3 particles with the screened vortex repulsion K₀(2r) in a periodic 2D cell

3 identical classical particles lie in a periodic cell of area 3, which is a square. They and their images interact by v(r) = K₀(2r). Enclose e₀, the least value of the energy per particle e.

Bounds, including those on the frustration, are rounded outwards (lower ones down, upper ones up). Gaps come from the printed bounds.

The edges are 1.732, 1.732, and the wave exp(2πik·x) with indices (n₁ n₂) has k² = q/3, where q = n₁² + n₂². Take Ewald's split v = s + w with s = ∫ exp(−τr²) exp(−1/τ) dτ/(2τ) over τ > π, and let a hat denote the Fourier transform. Then e = b + ½ Σ s(r) + ½ Σ m ŵ(k). The first sum is over a particle's partners and images, averaged over particles, and the second over k ≠ 0, with m = |Σ exp(2πik·x)|²/9. The constant is b = [ŵ(0) − w(0)]/2 = 0.35573. Both sums are nonnegative, so e₀ ≥ 0.3557.

A Bravais lattice fits if its reciprocal basis has integer indices with determinant ±3. The best found are:
basis | q | first three r (partners) | ½ Σ s | ½ Σ m ŵ | e, at most
(1 1) (1 −2) | 2, 5 | 0.816 (2), 1.291 (4), 1.633 (2) | 0.01748 | 0.01928 | 0.3925
(1 0) (0 3) | 1, 9 | 0.577 (2), 1.155 (2), 1.732 (4) | 0.083 | 0.095 | 0.534
None of 302 numerical descents beats the first.

Following Delsarte and Yudin, move a function g(x) = Σ g_k cos(2πk·x)/3 from the first sum to the second. Both stay nonnegative if g lies below s summed over images and g_k ≥ −ŵ(k), and the bound rises by [g₀ − g(0)]/2. Linear programs find g, and Taylor bounds on boxes prove the inequality. Gaps are relative to the 0.0368 between b and the upper bound. Unused waves have g_k = 0, so their ½ Σ m ŵ is dropped, which is listed for the best trial on the same scale. The relaxed (dual) optimum can give an unused wave an impossible m ≤ −0.002, and the first with k² < 5.5 is named.
q up to | waves | lower bound | gap | dropped | violated | seconds
1 | 4 | 0.3665 | 71% | 52% | m(2 2) = −0.26 | 0.06
2 | 8 | 0.3789 | 37% | 1.9% | m(2 2) = −0.32 | 0.08
5 | 20 | 0.3807 | 32% | under 0.1% | m(2 2) = −0.32 | 0.06
10 | 36 | 0.3814 | 30% | under 0.1% | – | 0.04
13 | 44 | no gain | – | under 0.1% | – | 0.04
So 0.3814 ≤ e₀ ≤ 0.3925.

The waves of the best certificate, with m averaged over those related by symmetry (uncertified; 0 means zero within the solvers' tolerance):
indices | number | q | k | ŵ | ŵ + g_k | m, relaxed | m, trial
(1 0) | 4 | 1 | 0.577 | 0.0935 | 0.0728 | 0 | 0
(1 1) | 4 | 2 | 0.816 | 0.0186 | 0 | 0.33 | 0.50
(2 0) | 4 | 4 | 1.155 | 0.00122 | 0 | 0.50 | 0
(2 1) | 8 | 5 | 1.291 | 0.000348 | 0 | 0.50 | 0.50
(2 2) | 4 | 8 | 1.633 | 9.62×10⁻⁶ | 0.0011 | 0 | 0.50
(3 0) | 4 | 9 | 1.732 | 3.01×10⁻⁶ | 6.8×10⁻⁵ | 0 | 1
(3 1) | 8 | 10 | 1.826 | 9.54×10⁻⁷ | 0 | 0.33 | 0
(3 2) | 8 | 13 | 2.082 | 3.19×10⁻⁸ | 0 | 0.50 | 0
Over all waves, and from unrounded values, the trial's ½ Σ (ŵ + g_k) m is 11% of the gap, with 10% from (2 2), and its pairs' s − g is the rest.

The infinite triangular crystal has e = 0.3699. This cell provably frustrates it, by between 0.011 and 0.023 per particle.